Frustrating spins 3/2 on a 6-site fragment of the triangular lattice

All 6 sites have spin s = 3/2. H = Σ J Sᵢ·Sⱼ over 7 bonds:
J = 1 on 1–2, 2–3, 2–4, 3–5, 4–5, 5–6
J = x on 2–5
As x rises from 0, bound the first point x* at which the ground state's total spin changes.

Bounds are rounded outwards (lower ones down, upper ones up), and the intercepts and slopes of the states' lines are rounded up.

Write H = A + xB. For x ≤ 0, Lieb–Mattis applies to the sublattices {1,3,4,6} and {2,5}, of spins 4×3/2 = 6 and 2×3/2 = 3, so S = 3. Let E be the lowest energy with S = 3, and F that of the other 9 sectors. Certified diagonalization (<0.1 s) gives, at x = 0:
S | multiplets | energy ≥ | slope ⟨B⟩ ≤
0 | 34 | −12.824 | 1.762
1 | 90 | −14.100 | 1.757
2 | 120 | −15.249 | 1.869
3 | 120 | −16.313 | 2.041
4 | 96 | −13.341 | 2.118
5 | 64 | −9.624 | 2.170
6 | 35 | −5.122 | 2.210
The 3 sectors left out have energy ≥ 0.206.

Split B into solvable pieces:
  S₂·S₅ ≥ −(3/2)×(3/2 + 1) = −3.75
So B ≥ −3.75. By Weyl, F ≥ −15.249 − 3.75x while E's state at x = 0 gives E ≤ −16.312 + 2.041x, so x* ≥ 1.063/5.791 ≥ 0.183.

E and F are concave, so they lie above their chords and below their states' lines ⟨A⟩ + x⟨B⟩. The spin holds while one of E's lines is under F's chords, and has changed once one of F's lines is under E's chords.
x = 2: E ≥ −14.354 with line −11.689 − 1.331x, and F ≥ −14.037 (S = 2) with line −11.103 − 1.466x.
  −16.312 + 2.041x minus F's chord is −1.063 at 0 and 1.807 at 2, so x* ≥ 2×1.063/2.87 ≥ 0.74.
x = 1: E ≥ −14.484 with line −15.908 + 1.425x, and F ≥ −13.736 (S = 2) with line −14.643 + 0.909x.
  [0, 1] is safe: at worst, where two of E's lines meet at 0.404/0.616, −14.973 < −14.257.
  −15.908 + 1.425x minus F's chord is −0.747 at 1 and 0.979 at 2, so x* ≥ 1 + 1×0.747/1.726 ≥ 1.43.
x = 1.5: E ≥ −14.039 with line −14.314 + 0.184x, and F ≥ −13.571 (S = 2) with line −13.094 − 0.317x.
  [1, 1.5] is safe: at worst, where two of E's lines meet at 1.594/1.241, −14.077 < −13.643.
  [1.5, 2] is safe: at worst, where two of E's lines meet at 2.625/1.515, −13.995 < −13.788.

So S = 3 for every x up to 2, and x* is larger, if it exists. Classical spins start to cant near 1.00. Further diagonalization finds a ground state with S = 3 at x = 3, 5 and 10.